Which solvable potential comes closest to a power plus a logarithm in five dimensions?

In the continuum in five dimensions, H = −∇² + V(r) (ħ = 1, mass ½), with V(r) = ln r − 0.2/r. With n radial nodes, bound the levels (n = 0, ℓ = 0), (n = 0, ℓ = 2), (n = 1, ℓ = 1) and (n = 2, ℓ = 0) by pointwise comparison with solvable potentials. Errors, in brackets, are relative to the kinetic energy.

Bounds are rounded outwards (lower ones down, upper ones up). Errors and the gap come from the printed numbers.

Let U be V plus the centrifugal term. If U − W ≥ c everywhere, min–max puts each level above c plus W's level, and U − W ≤ c puts it below. Each c is proved in interval arithmetic, for rounded parameters. Only some of the forms tried are listed. On each side the last is the best, leaving aside any that barely improves on a simpler one. Errors are measured from the middle of the node count's interval.

For n = 0, ℓ = 0, U = ln r − 0.2/r + 2/r², and a validated node count gives 1.5701 < E < 1.5702, with a kinetic energy near 0.536.
- The Coulomb form, W = s(s − 1)/r² − b/r, has the level −b²/(2n + 2s)². With s = 2 and b = 2.95: W = 2/r² − 2.95/r and U − W ≥ 2.0116, tightest at r ≈ 2.7. Adding −(2.95/4)² ≈ −0.5439 gives E ≥ 1.467 (19%).
- The Pöschl–Teller form, W = α²s(s − 1)/sinh²(αr) − α²b(b + 1) sech²(αr), has the level −α²(b − s − 2n)² if b > s + 2n. With α = 0.28, s = 1.69 and b = 3.9: W = 0.09142224/sinh²(0.28r) − 1.498224 sech²(0.28r) and U − W ≥ 1.9336, tightest at r ≈ 1.6 and 4.1. Adding −(0.28·2.21)² ≈ −0.3829 gives E ≥ 1.550 (3.8%).
- From below, the search found no gain from moving s away from 2 in the Coulomb form.
- The oscillator form, W = s(s − 1)/r² + b²r², has the level b(4n + 2s + 1). With s = 2 and b = 0.211: W = 2/r² + 0.044521r² and U − W ≤ 0.6505, tightest at r ≈ 3.4. Adding 0.211·5 ≈ 1.0550 gives E ≤ 1.706 (25%).
- The trigonometric Rosen–Morse form, W = s(s − 1)α²/sin²(αr) − bα cot(αr), has the level −b²/(2n + 2s)² + α²(n + s)² inside a wall at π/α. With α = 0.25, s = 2.41 and b = 3.33: W = 0.21238125/sin²(0.25r) − 0.8325 cot(0.25r) and U − W ≤ 1.6962, tightest at r ≈ 1.7 and 4.2. Adding 0.6025² − (3.33/4.82)² ≈ −0.1143 gives E ≤ 1.582 (2.2%).
- From above, the search found no gain from moving s away from 2 in the oscillator form.
The gap is 6.0%. This is how far the two best curves lie from U:
r | 1.2 | 2 | 3.1 | 4.5 | 6.2
probability inside r | 2% | 15% | 49% | 84% | 98%
Pöschl–Teller, below | 0.0320 | 0.0083 | 0.0098 | 0.0030 | 0.0737
trigonometric Rosen–Morse, above | 0.0323 | 0.0032 | 0.0050 | 0.0008 | 0.0470

For n = 0, ℓ = 2, U = ln r − 0.2/r + 12/r², and a validated node count gives 2.24872 < E < 2.24873, with a kinetic energy near 0.518.
- Coulomb, with s = 4 and b = 5.79: W = 12/r² − 5.79/r and U − W ≥ 2.7209, tightest at r ≈ 5.6. Adding −(5.79/8)² ≈ −0.5238 gives E ≥ 2.197 (10%).
- Pöschl–Teller, with α = 0.13, s = 3.32 and b = 8.47: W = 0.13017056/sinh²(0.13r) − 1.35556421 sech²(0.13r) and U − W ≥ 2.69204, tightest at r ≈ 4.2 and 7.7. Adding −(0.13·5.15)² ≈ −0.44823 gives E ≥ 2.2438 (0.95%).
- Oscillator, with s = 4 and b = 0.115: W = 12/r² + 0.013225r² and U − W ≤ 1.284, tightest at r ≈ 6.2. Adding 0.115·9 ≈ 1.0350 gives E ≤ 2.319 (14%).
- Trigonometric Rosen–Morse, with α = 0.12, s = 4.87 and b = 6.99: W = 0.27139536/sin²(0.12r) − 0.8388 cot(0.12r) and U − W ≤ 2.425, tightest at r ≈ 4.2 and 7.6. Adding 0.5844² − (6.99/9.74)² ≈ −0.17351 gives E ≤ 2.2515 (0.54%).

For n = 1, ℓ = 1, U = ln r − 0.2/r + 6/r², and a validated node count gives 2.35232 < E < 2.35233, with a kinetic energy near 0.518.
- Coulomb, with s = 3 and b = 5.75: W = 6/r² − 5.75/r and U − W ≥ 2.7137, tightest at r ≈ 5.5. Adding −(5.75/8)² ≈ −0.5166 gives E ≥ 2.197 (30%).
- Pöschl–Teller, with α = 0.14, s = 2.43 and b = 8.48: W = 0.06810804/sinh²(0.14r) − 1.57565184 sech²(0.14r) and U − W ≥ 2.6573, tightest at r ≈ 2.7 and 8.8. Adding −(0.14·4.05)² ≈ −0.3215 gives E ≥ 2.335 (3.3%).
- Oscillator, with s = 3 and b = 0.0946: W = 6/r² + 0.00894916r² and U − W ≤ 1.485, tightest at r ≈ 7.6. Adding 0.0946·11 ≈ 1.0406 gives E ≤ 2.526 (34%).
- Trigonometric Rosen–Morse, with α = 0.13, s = 3.81 and b = 6.08: W = 0.18093309/sin²(0.13r) − 0.7904 cot(0.13r) and U − W ≤ 2.37066, tightest at r ≈ 2.8 and 8.9. Adding 0.6253² − (6.08/9.62)² ≈ −0.00844 gives E ≤ 2.3623 (1.9%).

For n = 2, ℓ = 0, U = ln r − 0.2/r + 2/r², and a validated node count gives 2.4556 < E < 2.4557, with a kinetic energy near 0.518.
- Coulomb, with s = 2 and b = 5.73: W = 2/r² − 5.73/r and U − W ≥ 2.7101, tightest at r ≈ 5.5. Adding −(5.73/8)² ≈ −0.5130 gives E ≥ 2.197 (50%).
- Pöschl–Teller, with α = 0.15, s = 1.49 and b = 8.71: W = 0.01642725/sinh²(0.15r) − 1.90291725 sech²(0.15r) and U − W ≥ 2.6415, tightest at r ≈ 1.7 and 9.5. Adding −(0.15·3.22)² ≈ −0.2333 gives E ≥ 2.408 (9.2%).
- Oscillator, with s = 2 and b = 0.0778: W = 2/r² + 0.00605284r² and U − W ≤ 1.6852, tightest at r ≈ 9.2. Adding 0.0778·13 ≈ 1.0114 gives E ≤ 2.697 (47%).
- Trigonometric Rosen–Morse, with α = 0.14, s = 2.79 and b = 5.16: W = 0.09788436/sin²(0.14r) − 0.7224 cot(0.14r) and U − W ≤ 2.3265, tightest at r ≈ 1.9 and 9.8. Adding 0.6706² − (5.16/9.58)² ≈ 0.1596 gives E ≤ 2.487 (6.1%).

By these comparisons, the step from (n = 0, ℓ = 2) up to (n = 1, ℓ = 1) is between 0.083 and 0.119, which proves their order.